An electron in a layer with a Coulomb-like wall potential and an electric field: hypervirial bounds

In effective atomic units, H = −½ d²/dz² − 1/z + 20z acts in the 1D continuum region 0 < z < 1, with ψ = 0 on both walls. The electric force is 20, towards the left wall. Use moments of the density to locate E, the lowest level, and its force on the wall at z = R = 1, meaning −∂E/∂R at fixed potential.

Bounds, including intermediate ones, are rounded outwards (lower ones down, upper ones up). Gaps come from the printed numbers.

With z = x and e = 2E, u = ψ obeys −u″ + Qu = eu, where Q = −2/x + 40x. Let ∫u² dx = 1 and w = u′(1)². For g(0) = 0, the commutator with g∂ + ∂g gives ⟨Dg⟩ = g(1)w, where Dg = ½g‴ + 2(e − Q)g′ − Q′g. So
  g = x: w = 2e + 2⟨1/x⟩ − 120⟨x⟩
  g = x²: w = 4e⟨x⟩ + 6 − 200⟨x²⟩
  g = x³: w = 6e⟨x²⟩ + 3 + 10⟨x⟩ − 280⟨x³⟩
  g = x⁴: w = 8e⟨x³⟩ + 12⟨x⟩ + 14⟨x²⟩ − 360⟨x⁴⟩
  g = x⁵: w = 10e⟨x⁴⟩ + 30⟨x²⟩ + 18⟨x³⟩ − 440⟨x⁵⟩
  g = x⁶: w = 12e⟨x⁵⟩ + 60⟨x³⟩ + 22⟨x⁴⟩ − 520⟨x⁶⟩
  g = x⁷: w = 14e⟨x⁶⟩ + 105⟨x⁴⟩ + 26⟨x⁵⟩ − 600⟨x⁷⟩
If Dg > 0 inside and g(1) ≤ 0, the two sides have opposite signs, so no level has that e. Dg is linear in e, so checking two energies excludes all between. The windows below are placed knowing the levels, from local-energy bounds.

The term 20z is at least 0. Removing the wall at z = 1 lowers every level, to the Coulomb level n = 1, so E ≥ −1²/(2·1²) = −0.5000. The search therefore starts at e = −1.

g = x − 6x² + 10x³ − 6x⁴ has g(1) = −1 and
  x·Dg = e(2x − 24x² + 60x³ − 48x⁴) + 2 − 6x − 92x² + 1116x³ − 2800x⁴ + 2160x⁵.
At e = −1 that is 2 − 8x − 68x² + 1056x³ − 2752x⁴ + 2160x⁵, which stays above 1.3 on 0 < x < 1, coming closest near x = 0.10.
At e = 13 that is 2 + 20x − 404x² + 1896x³ − 3424x⁴ + 2160x⁵, which stays above 0.099 on 0 < x < 1, coming closest near x = 0.24.
This excludes −1 ≤ e ≤ 13.

g = 8x − 49x² + 61x³ + 44x⁴ − 131x⁵ + 67x⁶ has g(1) = 0 and
  x·Dg = e(16x − 196x² + 366x³ + 352x⁴ − 1310x⁵ + 804x⁶) + 16 − 111x + 178x² + 6486x³ − 15418x⁴ − 14366x⁵ + 57640x⁶ − 34840x⁷.
At e = 13 that is 16 + 97x − 2370x² + 11244x³ − 10842x⁴ − 31396x⁵ + 68092x⁶ − 34840x⁷, which stays above 0.9 on 0 < x < 1, coming closest near x = 1.
At e = 17 that is 16 + 161x − 3154x² + 12708x³ − 9434x⁴ − 36636x⁵ + 71308x⁶ − 34840x⁷, which stays above 0.17 on 0 < x < 1, coming closest near x = 0.23.
This excludes 13 ≤ e ≤ 17.

g = x − 48x² + 309x³ − 771x⁴ + 930x⁵ − 550x⁶ + 129x⁷ has g(1) = 0 and
  x·Dg = e(2x − 192x² + 1854x³ − 6168x⁴ + 9300x⁵ − 6600x⁶ + 1806x⁷) + 2 + 639x − 6282x² + 26706x³ − 102780x⁴ + 279005x⁵ − 405846x⁶ + 286000x⁷ − 77400x⁸.
At e = 30 that is 2 + 699x − 12042x² + 82326x³ − 287820x⁴ + 558005x⁵ − 603846x⁶ + 340180x⁷ − 77400x⁸, which stays above 0.73 on 0 < x < 1, coming closest near x = 0.48.
At e = 36 that is 2 + 711x − 13194x² + 93450x³ − 324828x⁴ + 613805x⁵ − 643446x⁶ + 351016x⁷ − 77400x⁸, which stays above 1.2 on 0 < x < 1, coming closest near x = 0.60.
This excludes 30 ≤ e ≤ 36.

Local-energy bounds show that the lowest level is the only one between e = 17 and 30, with the next Δ ≈ 32.1 higher. For each degree of g, linear programs extend chains of excluded windows inwards from those two values until the steps become small, each aimed part of the way to the known level and checked exactly. On what is left, any g with g(1) = 1 puts w between the extremes of Dg.
degree | new windows | e ≥ | e ≤ | gap/Δ | w ≥ | w ≤ | seconds
4 | 0 | 17 | 30 | 0.40 | 0 | 14 | 0.06
6 | 1 | 17 | 30 | 0.40 | 0 | 11 | 0.1
8 | 10 | 21.3 | 24.6 | 0.10 | 3.4 | 6.2 | 0.3
10 | 9 | 21.5 | 23.7 | 0.069 | 3.9 | 5.4 | 0.3
12 | 21 | 21.61 | 22.19 | 0.018 | 4.04 | 4.39 | 0.6
14 | 11 | 21.66 | 22.04 | 0.012 | 4.07 | 4.30 | 0.5
16 | 4 | 21.68 | 22.03 | 0.011 | 4.08 | 4.29 | 0.4
The best of these give 10.84 ≤ E ≤ 11.02, and the force w/(2R³) = w/2 lies between 2.04 and 2.15.

The eigenfunction has e ≈ 21.722, ⟨1/x⟩ ≈ 3.409, ⟨x⟩ ≈ 0.3847 and ⟨x²⟩ ≈ 0.1766 (uncertified), so the first relation reads w ≈ 43.444 + 6.818 − 46.164 ≈ 4.10.